Electron capture from hydrogen (n = 3) into N⁶⁺ (n = 14)

An electron in ℝ³ has H = −½Δ − 7/r_A − 1/r_B in atomic units, with A and B fixed R apart. In ξ = (r_A+r_B)/R and η = (r_B−r_A)/R, the level 16uσ of NH⁷⁺ has axial angular momentum m = 0, no node in ξ and 15 nodes in η, and 17vσ has one more in η (the names are those of the united atom). How close do their energies E come for 80 ≤ R ≤ 110?

Bounds are rounded outwards (lower ones down, upper ones up). Percentages and the tables' bounds on the gap come from the printed numbers.

A's n = 14 parabolic state with n₁ = 0, n₂ = 13 has E ≈ −1/8 − 1/R − 39/R² − 1638/R³, and B's n = 3 state with n₂ = 2 has E ≈ −1/18 − 7/R − 63/R² − 504/R³. To order 1/R these uncertified curves meet at 6/(5/72) = 86.4, and with all their terms at 88.2. Their combinations have 13 + 2 = 15 or 16 nodes in η.

With E = −2p²/R², 2r_Ar_B(H−E) is the sum of X = −∂(ξ²−1)∂ + p²(ξ²−1) − 8Rξ on ξ > 1 and Y = −∂(1−η²)∂ + p²(1−η²) − 6Rη on |η| < 1. Both levels use X's lowest eigenvalue α, with Y's 16th or 17th β. Those never coincide, so 16uσ and 17vσ can't cross. As α + β grows with p and vanishes at a level, the level is above a trial energy exactly when α + β > 0 there. On Laguerre and Legendre series, X and Y are diagonal plus a sum of squares. Dropping the squares beyond a cut gives exact floors under α and β, and zeroing the coefficients beyond it gives ceilings.
At R = 87 and p = 23.6, 16uσ has α ≤ −665 and β ≤ 663, so α + β ≤ −2, and 17vσ has α ≥ −665.4 and β ≥ 667.6, so α + β ≥ 2.2. In Y, 557.0(1−η²) − 522.0η crests at η = −0.47 with the value 679.3, 16.9 above 16uσ's β ≈ 662.4, so the electron has to tunnel from B to A.

At 87, cuts at N Laguerre and L Legendre terms give:
N | L | 16uσ | 17vσ | apart by at least | time
3 | 26 | [−0.440, −0.139] | [−0.337, −0.128] | overlap | 30 ms
3 | 29 | [−0.245, −0.146] | [−0.209, −0.136] | overlap | 30 ms
3 | 32 | [−0.189, −0.147] | [−0.165, −0.142] | overlap | 30 ms
3 | 35 | [−0.1510, −0.1476] | [−0.1488, −0.1453] | overlap | 30 ms
4 | 38 | [−0.14839, −0.14819] | [−0.14606, −0.14593] | 0.00213 | 40 ms
4 | 41 | [−0.14825, −0.14823] | [−0.14598, −0.14596] | 0.00225 | 40 ms

From 80 to 110 the two trade places. The last column has each one's probability (uncertified) of being on B's side of the crest in Y's potential.
R | 16uσ | 17vσ | gap ≤ | on B
80 | [−0.1568, −0.1567] | [−0.1506, −0.1505] | 0.0063 | 0.73, 0.25
85 | [−0.1503, −0.1502] | [−0.1475, −0.1474] | 0.0029 | 0.52, 0.43
87 | [−0.148236, −0.148235] | [−0.145964, −0.145963] | 0.00228 | 0.29, 0.67
90 | [−0.1462, −0.1461] | [−0.1431, −0.1430] | 0.0032 | 0.05, 0.91
95 | [−0.1439, −0.1438] | [−0.1379, −0.1378] | 0.0061 | <0.01, 0.96
110 | [−0.140, −0.139] | [−0.126, −0.125] | 0.015 | <0.01, 0.87

A table says nothing between its rows, but the product RE falls as R grows, by the virial theorem. So on a stretch [x, y] the gap is at least (y × 17vσ's floor at y − x × 16uσ's ceiling at x)/y. For instance,
on [100.4, 110], (100.4×0.141 − 110×0.126)/110 ≥ 0.00269;
on [94.9, 100.4], (94.9×0.1438 − 100.4×0.1329)/100.4 ≥ 0.00302;
on [91.8, 94.9], (91.8×0.1452 − 94.9×0.138)/94.9 ≥ 0.00245;
on [87.28, 88.02], (87.28×0.14799 − 88.02×0.14505)/88.02 ≥ 0.00169;
on [86.56, 87.28], (86.56×0.14864 − 87.28×0.14573)/87.28 ≥ 0.00168;
on [85.72, 86.56], (85.72×0.14948 − 86.56×0.14633)/86.56 ≥ 0.00169;
on [82.7, 84.6], (82.7×0.1531 − 84.6×0.1478)/84.6 ≥ 0.00186;
on [80, 82.7], (80×0.1567 − 82.7×0.149)/82.7 ≥ 0.00258.
12 stretches prove a gap of at least 0.00150, 25 stretches (1.2 s) prove 0.00210, and 50 stretches (2.3 s) prove 0.00223. So the least gap is in [0.00223, 0.00228], which fixes it to 2.2%; its top end is 4.1% of hydrogen's n = 3 binding energy.

The slopes of the two series differ by 6/R² + 48/R³ − 3402/R⁴ = 0.000806 at R = 87.0. With that, Landau–Zener theory (no bound) gives even odds of capture in one passage at the radial speed π(0.00228)²/(2 ln 2 × 0.000806) = 0.015.